Casimir bounds for Fe₆Cu₄ as a 10-site fragment of the face-centred cubic lattice

Sites 1, 4, 5, 8, 9, 10 are Fe³⁺ (s = 5/2); sites 2, 3, 6, 7 are Cu²⁺ (s = 1/2). H = Σ J Sᵢ·Sⱼ over 18 bonds (model values, cm⁻¹):
J = 60 on 1–5, 4–8, 5–9, 8–10
J = 30 on 2–3, 2–6, 2–7, 3–6, 3–7, 6–7
J = 20 on 1–2, 2–5, 3–4, 3–8, 5–6, 6–9, 7–8, 7–10
Bound E₀, the lowest of its 746,496 energies, by splitting H into solvable pieces.

Bounds are rounded outwards (lower ones down, upper ones up). Gaps, the slack and its shares come from the printed numbers.

If H is a sum of pieces, E₀ is at least the sum of their lowest eigenvalues. S(A) sums the spins on the sites A, so S(A)² = Σ s(s+1) + 2Σ Sᵢ·Sⱼ. Two such spins of sizes a and b, coupled to c (written a ⊗ b → c), have S(A)·S(B) = [c(c+1) − a(a+1) − b(b+1)]/2. Images are under the 8 symmetries generated by (1 4)(2 3)(5 8)(6 7)(9 10) and (3 7)(4 10).

Minimizing each bond, E₀ ≥ −8×20×(1/2)×(5/2 + 1) − 4×60×(5/2)×(5/2 + 1) − 6×30×(1/2)×(1/2 + 1) = −2515. That would need S₅·S(1,2,6,9) = −2×8.75 − 2×1.75 = −21, below its minimum −17.5.

A star is a site with some of its neighbours. A linear program shares the couplings among stars:
  5 S₂·S(1,3,5,6,7) ≥ −5×(1/2)×(13/2 + 1) = −18.75; likewise S₃·S(2,4,6,7,8), S₆·S(2,3,5,7,9) and S₇·S(2,3,6,8,10)
  5 S₂·S(1,3,5,6) ≥ −5×(1/2)×(6 + 1) = −17.5 [8 images]
  5 S₂·S(1,3,5,7) ≥ −5×(1/2)×(6 + 1) = −17.5; likewise S₃·S(2,4,6,8), S₆·S(3,5,7,9) and S₇·S(2,6,8,10)
  60 S₅·S(1,9) ≥ −60×(5/2)×(5 + 1) = −900; likewise S₈·S(4,10)
Pairs in several pieces get their full J: 4×5 = 20 on 1–2, 2–5; 6×5 = 30 on 2–3, 2–6 (and pairs equivalent by symmetry). So E₀ ≥ −4×18.75 − 8×17.5 − 4×17.5 − 2×900 = −2085. No weights do better: ⟨Sᵢ·Sⱼ⟩ = −1.75 on 1–2, 3–4, 6–9, 7–10; −7.5 on 1–5, 4–8, 5–9, 8–10; −0.25 on 2–3, 2–6, 2–7, 3–6, 3–7, 6–7; −1.25 on 2–5, 3–8, 5–6, 7–8 obeys all such inequalities at this energy. But it makes S(1,2,5)² = 18.25 + 2×(−1.75 − 7.5 − 1.25) = −2.75, below its minimum 0.75.

Adding triangles and tetrahedra:
  15 S(2,3,6,7)² ≥ 0
  10 S(1,2,5)² ≥ 10×(1/2)×(3/2) = 7.5; likewise S(3,4,8)², S(5,6,9)² and S(7,8,10)²
  40 S₅·S(1,9) ≥ −40×(5/2)×(5 + 1) = −600; likewise S₈·S(4,10)
Pairs in several pieces get their full J: 40 + 20 = 60 on 1–5 (and pairs equivalent by symmetry). Subtract the squares' s(s+1) terms, 100×0.75 + 80×8.75 = 775. So E₀ ≥ 4×7.5 − 2×600 − 775 = −1945. Bicliques such as S(2,6)·S(3,5,7) gain nothing.

S(A)², S(B)² and S(A)·S(B) commute, so mixed pieces are solvable too, bonded or not:
  1.4 S(1,4,9,10)·S(2,3,6,7) + 8 S(2,3,6,7)² is least at 10 ⊗ 0 → 10: 1.4×0 + 8×0 = 0
  −8.4 S₁·S(3,6,7,9) + 3.5 S(3,6,7,9)² is least at 5/2 ⊗ 3 → 11/2: −8.4×7.5 + 3.5×12 = −21 [4 images]
  20 S₅·S(1,2,9) + 4.6 S(1,2,9)² is least at 5/2 ⊗ 9/2 → 2: 20×(−13.75) + 4.6×24.75 = −161.15 [4 images]
  −2.2 S₁·S(6,9) + 1.2 S(6,9)² is least at 5/2 ⊗ 2 → 9/2: −2.2×5 + 1.2×6 = −3.8 [4 images]
  20 S₅·S(1,9) + 1.4 S(1,9)² is least at 5/2 ⊗ 5 → 5/2: 20×(−15) + 1.4×30 = −258 [2 images]
Pairs in several pieces get their full J: 9.2 + 7 + 2.4 + 1.4 = 20 on 1–2; 7 + 1.4 − 8.4 = 0 on 1–3; 3×20 = 60 on 1–5; 9.2 + 1.4 − 2.2 − 8.4 = 0 on 1–6; 2×9.2 + 2.8 − 2×2.2 − 2×8.4 = 0 on 1–9; 16 + 2×7 = 30 on 2–3, 2–6 (and pairs equivalent by symmetry). Subtract the squares' s(s+1) terms, 61.2×8.75 + 97.2×0.75 = 608.4. So E₀ ≥ −4×21 − 4×161.15 − 4×3.8 − 2×258 − 608.4 = −1868.2.

Any state's mean energy bounds E₀ from above. A collinear state with 2, 3, 5, 8 down frustrates 2–3, 2–5, 3–8, 6–7, 6–9, 7–10 and gives −4×375 − 4×25 − 4×7.5 + 2×7.5 + 4×25 = −1515. In a coupled state Sᵢ acts as gᵢS(A) (projection theorem), with g = 1 at first. Joining A to B adds the energy K times the product S(A)·S(B), where K = Σ J gᵢgⱼ over the bonds between them:
  Align S(1,9) to 5: g = 1/2.
  Align S(4,10) to 5: g = 1/2.
  S₂ with S₃, 1/2 ⊗ 1/2 → 0: product (0 − 0.75 − 0.75)/2 = −0.75, K = 30, energy −22.5.
  S₆ with S₇, 1/2 ⊗ 1/2 → 0: product (0 − 0.75 − 0.75)/2 = −0.75, K = 30, energy −22.5.
  S(1,9) with S₅, 5 ⊗ 5/2 → 5/2: product (8.75 − 30 − 8.75)/2 = −15, K = 2×60×(1/2) = 60, energy −900; g scales by (30 − 15)/8.75 = 12/7 and −5/7.
  S(1,5,9) with S(4,10), 5/2 ⊗ 5 → 5/2: product (8.75 − 8.75 − 30)/2 = −15, K = 0, energy 0; g scales by (8.75 − 15)/8.75 = −5/7 and 12/7.
  S(1,4,5,9,10) with S₈, 5/2 ⊗ 5/2 → 0: product (0 − 8.75 − 8.75)/2 = −8.75, K = 2×60×(6/7) = 720/7, energy −900.
So E₀ ≤ −2×22.5 − 2×900 = −1845, with S = 0.

method | certified E₀ | relative gap to −1856.1
18 bonds | ≥ −2515.0 | 35%
+ 130 stars | ≥ −2085.0 | 12%
+ 11 triangles and tetrahedra | ≥ −1945.0 | 4.8%
+ 13 bicliques | ≥ −1945.0 | 4.8%
15 pieces as above | ≥ −1868.2 | 0.65%
best mixed pieces found (0.6 s) | ≥ −1866.3 | 0.55%
SDP, ⟨O†O⟩ ≥ 0 for O linear in the spins (12 moments, <0.1 s) | ≥ −2155.1 | 16%
SDP, O quadratic (166 moments, 0.2 s) | ≥ −1858.1 | 0.11%
collinear | ≤ −1515.0 | 18%
coupled | ≤ −1845.0 | 0.60%
matrix-product state (19 multiplets kept, S = 0, 0.6 s) | ≤ −1856.1 | 0

Uncertified ⟨Sᵢ·Sⱼ⟩, averaged over images, in the matrix-product state (coupled state in brackets): −0.94 (0.00) on 1–2, −7.48 (−7.50) on 1–5, −0.44 (−0.38) on 2–3, 0.66 (0.00) on 2–5, 0.24 (0.00) on 2–6. The last split's slack, −1856.1 + 1868.2 = 12.1, divides among its pieces by how far their means in that state (from unrounded correlations) exceed their minima:
piece | mean | minimum | share with images
−2.2 S₁·S(6,9) + 1.2 S(6,9)² | −2.86 | −3.8 | 31%
20 S₅·S(1,2,9) + 4.6 S(1,2,9)² | −160.50 | −161.15 | 21%
1.4 S(1,4,9,10)·S(2,3,6,7) + 8 S(2,3,6,7)² | 2.24 | 0 | 19%
−8.4 S₁·S(3,6,7,9) + 3.5 S(3,6,7,9)² | −20.45 | −21 | 18%
20 S₅·S(1,9) + 1.4 S(1,9)² | −257.39 | −258 | 10%
Rounding makes the shares total 99%.